Consistent marginals for the spin-1 compass J₁–J₂ chain with single-ion anisotropy

Each site n ∈ ℤ has a spin Sₙ of length 1 (ħ = 1), and

H = Σₙ [SˣₙSˣₙ₊₁ + 0.5 SᶻₙSᶻₙ₊₂ + 2 (Sᶻₙ)²].

Bound the ground-state energy per site, e, by requiring a cluster's density matrix to look translation invariant.

Gaps and percentages come from the printed, rounded numbers.

On S₁S₂S₃, sharing each term equally among its copies gives

K = (1/2) (Sˣ₁Sˣ₂ + Sˣ₂Sˣ₃ + Sᶻ₁Sᶻ₃) + (2/3) [(Sᶻ₁)² + (Sᶻ₂)² + (Sᶻ₃)²],

whose translates add up to H. The sectors of K begin at −0.172 for even parity of the number of steps down from all spins up and −0.3638 for odd. The lowest is a root of 216λ⁴ − 864λ³ + 882λ² − 8λ − 165. So e ≥ −0.3638 (bounds are verified and rounded outwards). Averaged over translations, the true state has the same reduced density matrix (marginal) on S₁S₂ and S₂S₃, and minimizing ⟨K⟩ under that condition raises the bound to −0.3413. To see what matters, each row below requires one more operator to have the same mean on all its copies in the cluster. Each was picked for its gain and simplicity, from up to 13 tried at that step.

operator | copies' means in the previous optimal density matrix | e ≥ | part of the full gain so far
(Sᶻₙ)² | 0.145, 0.200, 0.145 | −0.3509 | 57%
(Sˣₙ)² | 0.988, 1.000, 0.988 | −0.3413 | 100%

The multipliers of these conditions add terms that cancel between translates. Rounded, they give the certificate

K′ = 0.5 Sˣ₁Sˣ₂ + 0.5 Sˣ₂Sˣ₃ + 0.5 Sᶻ₁Sᶻ₃ + 0.38 (Sᶻ₁)² + 1.24 (Sᶻ₂)² + 0.38 (Sᶻ₃)² − 0.79 (Sˣ₁)² + 1.58 (Sˣ₂)² − 0.79 (Sˣ₃)².

The sectors of K′ begin at −0.34 for even parity and −0.34125 for odd. So e ≥ −0.3413.

On S₁…S₄, equal shares give −0.3385, and equal marginals on S₁S₂S₃ and S₂S₃S₄ give −0.3109.

operator | copies' means in the previous optimal density matrix | e ≥ | part of the full gain so far
(Sᶻₙ)² | 0.128, 0.201, 0.201, 0.128 | −0.3171 | 78%
SˣₙSˣₙ₊₁ | −0.683, −0.603, −0.683 | −0.3109 | 100%

Rounded, the multipliers of these conditions give

K″ = 0.25 Sˣ₁Sˣ₂ + 0.5 Sˣ₂Sˣ₃ + 0.25 Sˣ₃Sˣ₄ + 0.25 Sᶻ₁Sᶻ₃ + 0.25 Sᶻ₂Sᶻ₄ + 0.15 (Sᶻ₁)² + 0.85 (Sᶻ₂)² + 0.85 (Sᶻ₃)² + 0.15 (Sᶻ₄)².

The sectors of K″ begin at −0.3109 for even parity and −0.262 for odd. So e ≥ −0.3109.

Matrix-product states of bond dimension χ give e ≤ −0.272 (χ = 2) and −0.274 (χ = 4 to 32). The best product state found has −0.2500, so the correlation energy is about 0.0240. The table's three lower bounds impose no condition, equal means for the terms of H, and equal marginals. The gap from the third to −0.274 is given relative to the correlation energy.

cluster | states | no condition | terms of H | marginals | gap | time
S₁S₂S₃ | 27 | −0.3638 | −0.3509 | −0.3413 | 280% | 0.3 s
S₁…S₄ | 81 | −0.3385 | −0.3109 | −0.3109 | 154% | 0.04 s
S₁…S₅ | 243 | −0.326 | −0.298 | −0.297 | 96% | 1 s

Hence −0.297 ≤ e ≤ −0.274. The lower bound comes from the marginals on S₁…S₅, by a separate certificate that is not printed. On S₁…S₅, operators outside H close 4% of the gap left at −0.298.

uncertified mean | optimum on 3 spins | on 5 | trial state
SˣₙSˣₙ₊₁ | −0.674 | −0.652 | −0.649
SᶻₙSᶻₙ₊₂ | −0.032 | −0.007 | −0.007
(Sᶻₙ)² | 0.175 | 0.180 | 0.189
(Sˣₙ)² | 0.997 | 0.999 | 0.999

The optimum has entropy 0.03 bits on S₁S₂S₃ but 0.72 on S₁S₂, a drop that no translation-invariant state can have. On S₁…S₅ the drop is 0.68 bits.

With coefficient g on O = (Sᶻₙ)², equal marginals within S₁…S₄ and freshly optimized trial states with χ ≤ 16 give:

g | e ≥ | e ≤ | product state | gap | ⟨O⟩ at the optimum | in the trial state
0.5 | −0.789 | −0.776 | −0.766 | 130% | 0.452 | 0.446
1 | −0.5831 | −0.5706 | −0.5625 | 154% | 0.369 | 0.377
2 | −0.3109 | −0.274 | −0.2500 | 154% | 0.180 | 0.189
3 | −0.191 | −0.172 | −0.063 | 17% | 0.077 | 0.062
4 | −0.1361 | −0.1271 | 0.0000 | 7.1% | 0.039 | 0.033